The equation of state of the spinless t–V model on the square tube

Spinless fermions move on an infinite one-dimensional lattice with sites A, B, C and D in each cell. Each cell's bonds, with the far end's cell offset in brackets, are of two types:
  α (legs): A–A(1), B–B(1), C–C(1), D–D(1), with t = 1, V = 2
  β (rungs): A–B, A–D, B–C, C–D, with t = 0.5, V = 1
Each site has four bonds.

  H = Σ_bonds [−t T_ij + V n_i n_j],

with T_ij = c†_i c_j + h.c. and n_i = c†_i c_i. Let e(n) be the ground-state energy per site at n fermions per site. What do bounds on it prove about the chemical potential, the charge gap at n = 3/4 and phase separation?

Bounds are rounded outwards (lower ones down, upper ones up), and the lines' intercepts down; a tiny safety margin can shift even round values. Percentages come from the printed numbers.

Lower bounds come from Anderson's argument. In a symmetry-averaged state equivalent terms have equal means, so one cell of H − μ Σ n_i has the same mean as any cluster operator h with the same total coefficient for each type of term. That mean is at least the lowest level of h over all particle numbers. All sites are equivalent. The coefficients are optimized on the sites A0 B0 A1 B1 A2 B2, and then on A0 B0 C0 D0 A1 B1 C1 D1 A2 B2 C2 D2 A3, in 2 s a point. Sites are named by position, so B1 is site B of cell 1. Upper bounds are from matrix-product states of bond dimension up to 56. The gap between the two is given relative to the energy that the upper bound gains over uncorrelated sites, filled at random.

At n = 3/4, with sites numbered from 1 as listed, the coefficients on six sites, at μ = 6.31, round to
  h = −4(T_13 + T_24 + T_35 + T_46)/4 − 1.02(T_12 + T_56)/2 − 0.98 T_34 + 8(n_1 n_3 + n_2 n_4 + n_3 n_5 + n_4 n_6)/4 + 1.09(n_1 n_2 + n_5 n_6)/2 + 2.91 n_3 n_4 − 10.75(n_1 + n_2 + n_5 + n_6)/4 − 14.49(n_3 + n_4)/2.
With 0, 1, 2, … fermions the lowest levels are about 0.00, −8.60, −13.10, −14.88, −15.168, −15.167, −13.24. The proved minimum gives e ≥ [−15.1679 + 6.31 × 3]/4 ≥ 0.940.

The table's other lower bounds, including all those on 13 sites, come from separate certificates that are not shown. Unless stated otherwise, what follows uses the better lower bound in each row. Each certificate holds at every density, as a line of slope μ below e(n).
n | lower bound, 6 sites | lower bound, 13 sites | upper bound | uncorrelated sites | gap | the better bound's line
1/8 | −0.376 | −0.322 | −0.290 | 0.047 | 9.5% | −0.09 − 1.856n
1/4 | −0.560 | −0.504 | −0.431 | 0.188 | 12% | −0.282 − 0.889n
3/8 | −0.575 | −0.515 | −0.342 | 0.422 | 23% | −0.757 + 0.644n
1/2 | −0.431 | −0.329 | −0.264 | 0.750 | 6.4% | −1.829 + 3n
7/12 | −0.053 | 0.020 | 0.159 | 1.021 | 16% | −2.877 + 4.965n
5/8 | 0.175 | 0.235 | 0.408 | 1.172 | 23% | −3.113 + 5.356n
3/4 | 0.940 | 0.996 | 1.069 | 1.688 | 12% | −4.171 + 6.889n
5/6 | 1.499 | 1.604 | 1.651 | 2.083 | 11% | −4.712 + 7.579n
7/8 | 1.874 | 1.928 | 1.960 | 2.297 | 9.5% | −4.946 + 7.856n
Exactly, e(0) = 0 and e(1) = 3.

Since e is convex, its slopes on either side of n lie between those of any chords to a lower and a higher density. The best chords give:
  n = 1/8: μ ≥ (−0.322 − 0)/0.125 ≥ −2.58 and μ ≤ (−0.431 + 0.322)/0.125 ≤ −0.87
  n = 1/4: μ ≥ (−0.504 + 0.290)/0.125 ≥ −1.72 and μ ≤ (−0.264 + 0.504)/0.25 ≤ 0.96
  n = 3/8: μ ≥ (−0.515 + 0.431)/0.125 ≥ −0.68 and μ ≤ (−0.264 + 0.515)/0.125 ≤ 2.01
  n = 1/2: μ ≥ (−0.329 + 0.431)/0.25 ≥ 0.40 and μ ≤ (1.069 + 0.329)/0.25 ≤ 5.60
  n = 7/12: μ ≥ (0.020 + 0.264)/(1/12) ≥ 3.40 and μ ≤ (1.069 − 0.020)/(1/6) ≤ 6.30
  n = 5/8: μ ≥ (0.235 + 0.264)/0.125 ≥ 3.99 and μ ≤ (1.069 − 0.235)/0.125 ≤ 6.68
  n = 3/4: μ ≥ (0.996 + 0.264)/0.25 ≥ 5.04 and μ ≤ (1.960 − 0.996)/0.125 ≤ 7.72
  n = 5/6: μ ≥ (1.604 − 1.069)/(1/12) ≥ 6.42 and μ ≤ (3 − 1.604)/(1/6) ≤ 8.38
  n = 7/8: μ ≥ (1.928 − 1.069)/0.125 ≥ 6.87 and μ ≤ (3 − 1.928)/0.125 ≤ 8.58
The charge gap at n = 3/4, the jump of the slope, is at most 7.72 − 5.04 = 2.68. Chords cannot show that it is positive.

If two densities coexist, e is linear between them. That rules out these pairs, and any that enclose them:
  0 and 1/4: mixed with weights 1/2 and 1/2, they have energy at least −0.252, but e(1/8) ≤ −0.290;
  1/8 and 3/8: mixed with weights 1/2 and 1/2, they have energy at least −0.419, but e(1/4) ≤ −0.431;
  3/8 and 7/12: mixed with weights 2/5 and 3/5, they have energy at least −0.194, but e(1/2) ≤ −0.264;
  7/12 and 5/6: mixed with weights 1/3 and 2/3, they have energy at least 1.076, but e(3/4) ≤ 1.069;
  5/8 and 7/8: mixed with weights 1/2 and 1/2, they have energy at least 1.081, but e(3/4) ≤ 1.069;
  3/4 and 1: mixed with weights 1/2 and 1/2, they have energy at least 1.998, but e(7/8) ≤ 1.960.

At a given μ the density minimizes e − μn. A line a + sn and a trial value Φ of e − μn then require a + (s − μ)n ≤ Φ.
  At μ = 0 the state with n = 1/4 reaches −0.431, so n ≥ (−0.431 + 0.090)/(−1.856) ≥ 0.18 and n ≤ (−0.431 + 1.829)/3 ≤ 0.47.
  At μ = 2 the state with n = 1/2 reaches −1.264, so n ≥ (−1.264 + 0.757)/(0.644 − 2) ≥ 0.37 and n ≤ (−1.264 + 2.877)/(4.965 − 2) ≤ 0.55.
  At μ = 4 the state with n = 1/2 reaches −2.264, so n ≥ (−2.264 + 0.757)/(0.644 − 4) ≥ 0.44 and n ≤ (−2.264 + 3.113)/(5.356 − 4) ≤ 0.63.
  At μ = 6 the state with n = 3/4 reaches −3.431, so n ≥ (−3.431 + 2.877)/(4.965 − 6) ≥ 0.53 and n ≤ (−3.431 + 4.712)/(7.579 − 6) ≤ 0.82.